Is there a complete gap above band 1 of a rectangular lattice with plane group pm?

An atom in the infinite continuum has H = −∇² + V with

V = −0.8 cos y − sin y − 0.8 cos x sin y.

The coordinates are the phases bᵢ·r of the cell's reciprocal basis, so ∇² = ∂x² + 0.75∂y², with energies in units of ħ²b₁²/2m. Reciprocal vectors G = (h, j) have integer entries, and |G|² = h² + 0.75j². Bound Δ = min E₂(k) − max E₁(k), over the whole Brillouin zone of the primitive cell.

Bounds are rounded outwards (lower ones down, upper ones up), and squared distances are rounded up. Percentages and bounds on Δ come from the printed numbers, unless marked “before rounding” or “by slope”.

Term by term V ≥ −(0.8×1 + 1×1 + 0.8×1) = −2.6, and subdividing the cell proves V ≥ v = −1.97. Treated as separate oscillators (uncertified), the wells give Δ ≈ 1.2.

well at (in units of π) | per primitive cell | V | curvatures κ | quanta √(2κ) | lowest level
(0, 0.37) | 1 | −1.97 | 0.731, 1.48 | 1.21, 1.72 | −0.51

Symmetry and time reversal leave 1/4 of the zone, a quadrilateral with corners Γ = (0, 0), Y = (0, 1/2), X = (1/2, 0) and S = (1/2, 1/2), where |k|² ≤ 7/16. Plane waves up to a cutoff give upper bounds. On the rest H(k) ≥ d(G) = (|G| − |k|max)² − 1.97. If every d exceeds 0.4, subtracting Σ V|G⟩⟨G|V/(d − 0.4) over them (Schur) gives a lower matrix, whose levels below 0.4 are lower bounds at every k. Where a coarse search puts the edges, the two matrices give:

G² up to | waves | least d | E₁ at S | E₂ at X
3 | 11 | (√4 − 0.661)² − 1.97 ≈ −0.2 | ≤ −0.589, no lower bound | ≤ −0.197, no lower bound
6.75 | 23 | (√7 − 0.661)² − 1.97 ≈ 2.0 | [−0.684, −0.661] | [−0.236, −0.224]
13 | 51 | (√15.75 − 0.661)² − 1.97 ≈ 9.0 | [−0.669241, −0.669225] | [−0.227697, −0.227691]

With 51 waves, the symmetry points and corners show that Δ ≤ −0.227 + 0.67 = 0.443:

k | levels for V = 0 | E₁ | E₂
Γ | 0, 3/4 (×2) | [−0.765, −0.764] | [0.262, 0.263]
Y | 3/16 (×2) | [−0.760, −0.759] | [0.239, 0.240]
X | 1/4 (×2) | [−0.673, −0.672] | [−0.228, −0.227]
S | 7/16 (×4) | [−0.670, −0.669] | [−0.216, −0.215]

In between, use that H(k) − |k|² is affine in k. Cut the domain into six cells and freeze the lowest state of each centre. Its energy is at least E₁ and convex in k, so the corners prove E₁ ≤ −0.606:

corners | top Ritz value there
Γ, Y, (1/4, 1/4) | −0.716, −0.709, −0.711
Γ, (1/4, 0), (1/4, 1/4) | −0.748, −0.716, −0.699
(1/4, 0), X, (1/4, 1/4) | −0.713, −0.621, −0.696
(1/4, 1/4), Y, (1/4, 1/2) | −0.698, −0.742, −0.711
(1/4, 1/4), (1/4, 1/2), S | −0.694, −0.708, −0.617
(1/4, 1/4), X, S | −0.683, −0.611, −0.606

For E₂, cut the domain afresh, and in each cell add to the lower matrix a large multiple of the projector on the centre's lowest state. That has rank one, so the least eigenvalue μ is still at most E₂. For any point c, μ − |k − c|² is concave in k, so its least value at the corners bounds the whole cell. With rounded entries this gives E₂ ≥ −0.285:

corners | μ there | c | squared distance to c | least difference
Γ, Y, (1/4, 1/4) | 0.248, 0.217, −0.066 | (1/4, 1/4) | 0.110, 0.110, 0 | −0.066
Γ, (1/4, 0), (1/4, 1/4) | 0.260, −0.064, −0.060 | (0.25, 0.11) | 0.072, 0.010, 0.015 | −0.075
(1/4, 0), X, (1/4, 1/4) | −0.068, −0.272, −0.063 | X | 0.063, 0, 0.110 | −0.272
(1/4, 1/4), Y, (1/4, 1/2) | −0.060, 0.236, −0.055 | (0.25, 0.36) | 0.010, 0.078, 0.015 | −0.070
(1/4, 1/4), (1/4, 1/2), S | −0.064, −0.058, −0.260 | S | 0.110, 0.063, 0 | −0.260
(1/4, 1/4), X, S | −0.094, −0.242, −0.230 | (0.5, 0.23) | 0.063, 0.040, 0.055 | −0.285

Conversely, E₁ ≥ −0.669241 at S and E₂ ≤ −0.227691 at X, so Δ ≤ 0.441550. The slack is the distance to that, as a share of its size. Now bisect the worst cell repeatedly, each half keeping its parent's bound if that is better. Here the corner values and distances aren't rounded. For comparison, the last column uses only that √(E + 1.97) has slope at most 1 in k, with at least as many cells.

cells | max E₁ ≤ | min E₂ ≥ | Δ ≥ | slack | time | Δ ≥, by slope
2 + 2 | −0.538 | −0.316 | 0.222 | 50% | 19 ms | −1.245
6 + 6 | −0.606 | −0.283 | 0.323 | 27% | 76 ms | −0.607
24 + 24 | −0.661 | −0.231 | 0.430 | 2.6% | 0.3 s | 0.009
100 + 100 | −0.669148 | −0.227697 | 0.441451 | 0.022% | 1.4 s | 0.263

So 0.441451 ≤ Δ ≤ 0.441550, and the gap is complete. Before rounding, the cutoff's uncertainty in the two levels behind the upper bound makes up 21% of this interval. Discarding the cells whose bounds rule them out puts the maximum within 0.22 of S and the minimum within 0.014 of X, up to symmetry, so the gap is indirect. The oscillator estimate is about 2.7 times the gap.

The same proof at other depths gives:

V scaled by | max E₁ | min E₂ | Δ
0.25 | [0.210, 0.212] | [0.206, 0.209] | [−0.006, −0.001]
0.5 | [−0.058, −0.057] | [0.097, 0.100] | [0.154, 0.158]
0.75 | [−0.354, −0.353] | [−0.054, −0.051] | [0.299, 0.303]
1 | [−0.669241, −0.669148] | [−0.227697, −0.227691] | [0.441451, 0.441550]

The gap opens between 0.25 and 0.5 times this depth.